Gap of an Ising-like XXZ ferromagnet on the Lieb lattice

Spins ½ sit on the Lieb lattice (each corner site has 4 neighbours; each edge site has 2 neighbours). H sums a term h over the bonds: P + (1/2)Q, where P projects on |↑↑⟩ − |↓↓⟩ and Q on the singlet. Bound the least nonzero level Δ in the limit of large tori.

All bounds are rounded outwards (lower ones down, upper ones up). The percentage width comes from the printed bounds.

In Pauli matrices, h = 3/8 − (3/8)XX′ + (1/8)YY′ + (1/8)ZZ′. The two uniform products of |↑⟩ ± |↓⟩ have zero energy, and overlap by 0 per site.

Upper bounds. Call one ground state's spin 0 and the orthogonal spin 1. Then h gives 01 the energy 3/4, with amplitude 1/4 for 01 ↔ 10. Waves of a few flips become orthogonal to both ground states on large tori. One flip spread evenly over all sites costs 8/3 × 1 = 8/3. The normalized uniform waves of one flip on corner sites and one flip on edge sites have the matrix [[3,√2/2], [√2/2,3/2]], whose lowest level gives Δ ≤ 1.21923. The best one-flip Bloch wave found gives Δ ≤ 1.21923.

Lower bounds come from H² ≥ γH. In H², products of disjoint bonds are ≥ 0, and adjacent ones obey {h,h′} ≥ −c(h + h′), with c set by the worse parity sector of three spins:
on ↑↑↑, ↓↓↑, ↓↑↓, ↑↓↓: h + h′ = [[4,−2,0,−2], [−2,3,−1,0], [0,−1,2,−1], [−2,0,−1,3]]/4, {h,h′} = [[8,−6,4,−6], [−6,4,−3,5], [4,−3,2,−3], [−6,5,−3,4]]/16, c = 1/12
Also (1/2)h ≤ h² ≤ h. So each bond is left with γ = 1/2 − 4 × 1/12, and Δ ≥ 1/6.

Knabe's argument squares the star of bonds at each site, which counts each adjacent pair once and each h² twice. The star of 4 at corner sites has gap (15 − √97)/8 ≥ 0.643 and the star of 2 at edge sites has gap (9 − √17)/8 ≥ 0.609. Then each bond is left with γ = 0.643 + 0.609 − 1, and Δ ≥ 0.252.
The octagons of bonds have gap ≥ 0.999. Square each instead, with weight 1/2 so that no product is overcounted, correct the count of h², and pay c for the adjacent pairs left over. Then each bond is left with γ = 1 × 0.999 − 2 × 1/12, and Δ ≥ 0.832.

A semidefinite program instead splits H² − γH, sharing out its nearby products and each P and Q among clusters so that every cluster's operator is ≥ 0:
clusters added | shapes so far | unknown weights | Δ ≥ | seconds
three connected sites | 2 | 4 | 0.499 | 0.02
a site with its neighbours and all their mutual bonds | 3 | 7 | 0.646 | 0.03
loops of 8 sites | 4 | 15 | 1.171 | 0.5
all connected sets of 4 | 6 | 27 | 1.171 | 0.6
all connected sets of 5 | 11 | 69 | 1.21916 | 0.7
Without the products of disjoint bonds, the last row would give 0.651.

So 1.21916 ≤ Δ ≤ 1.21923, a width of 0.0057% of the upper bound.